Bottom of the lowest band, from local energies, in a one-dimensional lattice without a centre of inversion

A particle in the infinite continuum has H = −∇² + V, where

V = 0.8 C₁ − 0.4 C₂ − 0.5 C₃ − 0.3 C₄
C₁ = sin x
C₂ = cos 2x
C₃ = sin 2x
C₄ = sin 3x

Here x is the position times the lattice's wave number b, and energies are in units of ħ²b²/2m. Bound the least energy E₀, which is measured from V's mean.

Bounds are rounded outwards (lower ones down, upper ones up). Percentages come from the printed numbers.

Term by term V ≥ −(0.8×1 + 0.4×1 + 0.5×1 + 0.3×1) = −2, and subdividing the cell proves V ≥ v = −0.93. To improve on E₀ ≥ −0.93, write H = (∇ + ∇S)†·(∇ + ∇S) + ε, with S real and periodic. Here ε = V + ∇²S − |∇S|² is the local energy of exp(−S). The first term is nonnegative and annihilates exp(−S), so min ε ≤ E₀ ≤ max ε (Barta).

Build S from C₁, C₂, C₃ and C₄. Each symmetrized wave C below has −∇²C = tC, so its coefficient in ∇Cᵢ·∇Cⱼ is that in CᵢCⱼ times (tᵢ + tⱼ − t)/2.

wave | t | size at most
C₁ | 1 | 1
C₂ | 4 | 1
C₃ | 4 | 1
C₄ | 9 | 1
C₅ = cos x | 1 | 1
C₆ = cos 3x | 9 | 1
C₇ = cos 4x | 16 | 1
C₈ = sin 4x | 16 | 1
C₉ = cos 5x | 25 | 1
C₁₀ = sin 5x | 25 | 1
C₁₁ = cos 6x | 36 | 1

C₁² = 1/2 − (1/2) C₂, so |∇C₁|² = 1/2 + (1/2) C₂
C₁C₂ = −(1/2) C₁ + (1/2) C₄, so ∇C₁·∇C₂ = −C₁ − C₄
C₁C₃ = (1/2) C₅ − (1/2) C₆, so ∇C₁·∇C₃ = C₅ + C₆
C₁C₄ = (1/2) C₂ − (1/2) C₇, so ∇C₁·∇C₄ = (3/2) C₂ + (3/2) C₇
C₂² = 1/2 + (1/2) C₇, so |∇C₂|² = 2 − 2 C₇
C₂C₃ = (1/2) C₈, so ∇C₂·∇C₃ = −2 C₈
C₂C₄ = (1/2) C₁ + (1/2) C₁₀, so ∇C₂·∇C₄ = 3 C₁ − 3 C₁₀
C₃² = 1/2 − (1/2) C₇, so |∇C₃|² = 2 + 2 C₇
C₃C₄ = (1/2) C₅ − (1/2) C₉, so ∇C₃·∇C₄ = 3 C₅ + 3 C₉
C₄² = 1/2 − (1/2) C₁₁, so |∇C₄|² = 9/2 + (9/2) C₁₁

For S = s₁C₁ + s₂C₂ + s₃C₃ + s₄C₄, ε has mean −0.5 s₁² − 2 s₂² − 2 s₃² − 4.5 s₄², and its terms include C₁ times 0.8 − s₁ + 2 s₁s₂ − 6 s₂s₄, C₂ times −0.4 − 4 s₂ − 0.5 s₁² − 3 s₁s₄, C₃ times −0.5 − 4 s₃ and C₄ times −0.3 − 9 s₄ + 2 s₁s₂.

The coefficients 0.8, −0.1, −0.125 and −1/30 would make ∇²S cancel V. Tuned for a term-by-term estimate, S = 0.48 C₁ − 0.11 C₂ − 0.12 C₃ − 0.045 C₄ gives
ε = −0.1773125 + 0.1847 C₁ − 0.0104 C₂ − 0.02 C₃ − 0.0006 C₄ + 0.0828 C₅ + 0.1152 C₆ + 0.0602 C₇ + 0.0528 C₈ − 0.0324 C₉ + 0.0297 C₁₀ − 0.0091125 C₁₁.
The waves add up to at most 0.5980 in size, so E₀ ≥ −0.776.

Tuned for the true minimum, S = 0.52 C₁ − 0.12 C₂ − 0.11 C₃ − 0.04 C₄ gives
ε = −0.1954 + 0.1264 C₁ + 0.0072 C₂ − 0.06 C₃ − 0.0648 C₄ + 0.088 C₅ + 0.1144 C₆ + 0.067 C₇ + 0.0528 C₈ − 0.0264 C₉ + 0.0288 C₁₀ − 0.0072 C₁₁.
At x = 3π/2, ε ≈ −0.348, and subdivision proves −0.355 ≤ ε ≤ 0.18 everywhere.

Since min ε is concave in S, it can be maximized numerically, and then proved by subdivision. The listed waves join S in order of their terms' sizes in the last ε above. The shortfall is measured from the upper end of −0.2648500 ≤ E₀ ≤ −0.2648499, which Ritz's method and a Schur complement give in 53 fully symmetric functions (the ground state is positive, so it has that symmetry).

waves in S | rounded coefficients of C₁, C₂, C₃, C₄ | E₀ ≥ | relative shortfall | time
C₁, C₂, C₃ and C₄ | 0.53, −0.12, −0.11, −0.039 | −0.343 | 30% | 7 ms
+ C₅, C₆ | 0.54, −0.086, −0.094, −0.035 | −0.298 | 13% | 13 ms
+ C₇, C₈, C₁₀ | 0.59, −0.11, −0.097, −0.045 | −0.281 | 6.1% | 24 ms
+ C₉, C₁₁ | 0.61, −0.12, −0.097, −0.049 | −0.2698 | 1.9% | 27 ms
+ 11 more from the previous row's ε | 0.62, −0.12, −0.095, −0.049 | −0.2668 | 0.74% | 0.1 s

Second-order perturbation theory gives −0.8²×(1/2)/1 − 0.4²×(1/2)/4 − 0.5²×(1/2)/4 − 0.3²×(1/2)/9 ≈ −0.3763, which is provably too low, by about 42% of |E₀|.

Scale V by λ, and compare the first row's bound and relative shortfall with those of the Schur complement on the 7 functions of least t, which lowers λV among the rest to a floor proved afresh for each λ. Barta's bounds use the unrounded coefficients.

λ | E₀ at most | floor of λV | rounded coefficients in S | Barta | Schur
0.25 | −0.021622434 | −0.233 | 0.18, −0.028, −0.030, −0.009 | −0.0322 (49%) | −0.021622460 (0.00012%)
1 | −0.2648499 | −0.93 | 0.53, −0.12, −0.11, −0.039 | −0.343 (30%) | −0.2648571 (0.0027%)
4 | −2.10074 | −3.72 | 1.1, −0.31, −0.34, −0.13 | −2.29 (9.0%) | −2.10114 (0.019%)
16 | −11.41 | −14.9 | 2.1, −0.66, −0.79, −0.30 | −11.64 (2.0%) | −11.58 (1.5%)

The Schur bound is the higher at each of these depths.